Free energy of an odd eight-vertex model on the square lattice

Each edge of the infinite square lattice is empty (0) or carries a bond (1). A vertex has Boltzmann weight 1 with one bond; 3 with three bonds; and is otherwise forbidden. Bound κ = lim Z^(1/N), where Z sums these weights on a rectangle of N vertices, with the outgoing edges free. The free energy per vertex is −kT ln κ.

Bounds are rounded outwards (lower ones down, upper ones up), and the gaps between them come from the printed numbers.

Let λₙ and μₙ be the growth factors of Z per row on an open strip and on a cylinder, with rows of n vertices. Building Z column by column instead uses a matrix S that is symmetric, because the weights are mirror symmetric. Rayleigh's principle for S, with half of a strip as trial vector, gives κ^(n−m) ≥ λₙ/λₘ for even m < n, and tr Sⁿ gives κⁿ ≤ μₙ for even n (Calkin–Wilf).

Each growth factor is the top eigenvalue of a transfer matrix T, in which a row stands for the n edges that lead to the next. Rows equivalent under spatial symmetry form one class. Entry (i, j) sums the weights of all rows of class j that can follow one of class i. Rows that are forbidden, or that nothing can follow, are left out.

With no vertices a row is one free edge, so λ₀ = 2.
Strip of 1, on 0, 1: T = [2 4; 4 6], so λ₁ = 4 + 2√5 ≈ 8.4721.
Strip of 2, on 00, 01, 11: T = [2 8 10; 4 16 12; 10 24 18] has the characteristic factor x³ − 36x² − 64x + 256, so λ₂ ≈ 37.524.
Cylinder of 2, joined both ways round, on 00, 01, 11: T = [2 0 10; 0 16 0; 10 0 18] has the characteristic factor x² − 20x − 64, so μ₂ = 10 + 2√41 ≈ 22.806.
Strip of 3, on 000, 001, 010, 011, 101, 111: T = [2 8 4 20 6 28; 4 12 10 40 12 30; 4 20 6 24 28 18; 10 40 12 36 30 36; 6 24 28 60 18 36; 28 60 18 72 36 54] maps (11, 16, 14, 23, 24, 36) to (1818, 2664, 2320, 3762, 3950, 5984), so 3762/23 ≤ λ₃ ≤ 2664/16. Numerically, λ₃ ≈ 165.21.
Cylinder of 3, on 000, 001, 011, 111: T = [0 12 0 28; 4 0 52 0; 0 52 0 36; 28 0 108 0] has the characteristic factor x⁴ − 7424x² + 1048576, so μ₃ ≈ 85.323.
Strip of 4, on 0000, 0001, 0010, 0011, 0101, 0110, 0111, 1001, 1011, 1111: T = [2 8 8 20 12 10 56 10 24 82; 4 16 16 24 24 28 112 12 48 84; 4 16 16 40 40 12 48 12 112 36; 10 24 40 100 60 18 72 18 120 90; 6 24 40 60 100 30 72 30 120 54; 10 56 24 36 60 18 72 82 72 90; 28 112 48 72 72 36 144 84 144 108; 10 24 24 36 60 82 168 18 72 90; 12 48 112 120 120 36 144 36 144 108; 82 168 72 180 108 90 216 90 216 162] maps (8, 12, 10, 16, 15, 15, 23, 17, 24, 37) to (5910, 8588, 7132, 11710, 10690, 10846, 17012, 12542, 17428, 26918), so 10690/15 ≤ λ₄ ≤ 17012/23. Numerically, λ₄ ≈ 728.19.
Cylinder of 4, on 0000, 0001, 0011, 0101, 0111, 1111: T = [2 0 40 12 0 82; 0 32 0 0 160 0; 10 0 136 60 0 90; 6 0 120 100 0 54; 0 160 0 0 288 0; 82 0 360 108 0 162] has the characteristic factor x² − 400x + 4096, so μ₄ = 200 + 8√561 ≈ 389.48.

Each eigenvalue lies between a Rayleigh quotient and the largest ratio (Tv)ᵢ/vᵢ of a positive vector (Collatz–Wielandt), and what follows uses those enclosures unrounded, or the exact values. The table skips some odd n, takes the best m, and gives the least gap so far in ln κ over the estimated entropy, Δ ≈ 0.528 per vertex.
n | m | κ ≥ | κ ≤ | gap/Δ | time
1 | 0 | 4.2360 | – | – | <0.01 s
2 | 0 | 4.3314 | 4.7756 | 18% | <0.01 s
3 | 2 | 4.4028 | – | 15% | <0.01 s
4 | 2 | 4.4052 | 4.4425 | 1.6% | <0.01 s
5 | 4 | 4.4070 | – | 1.5% | <0.01 s
6 | 4 | 4.4070 | 4.4119 | 0.21% | <0.01 s
8 | 6 | 4.40711 | 4.40785 | 0.032% | <0.01 s
10 | 8 | 4.40712 | 4.40725 | 0.0056% | 0.01 s
12 | 10 | 4.407120 | 4.407144 | 0.0010% | 0.05 s
14 | 12 | 4.4071203 | 4.4071249 | 0.00020% | 0.2 s
16 | 14 | 4.40712037 | 4.40712128 | 3.9×10⁻⁵% | 0.9 s

Parity matters here: λ₂/λ₁ = 4.429 exceeds κ and μ₃^(1/3) = 4.4024 is below κ.

Altogether 1.48322149 ≤ ln κ ≤ 1.48322171. With all weights raised to the powers 1 ∓ 0.002, μ₁₆ gives κ ≤ 4.39871204 and κ ≤ 4.41555018. As ln κ is convex in that power, chords to κ ≥ 4.40712037 bound its slope, the mean log weight per vertex: 0.95485 ≤ ⟨ln w⟩ ≤ 0.95548. So the entropy has 0.52774 ≤ ln κ − ⟨ln w⟩ ≤ 0.52838.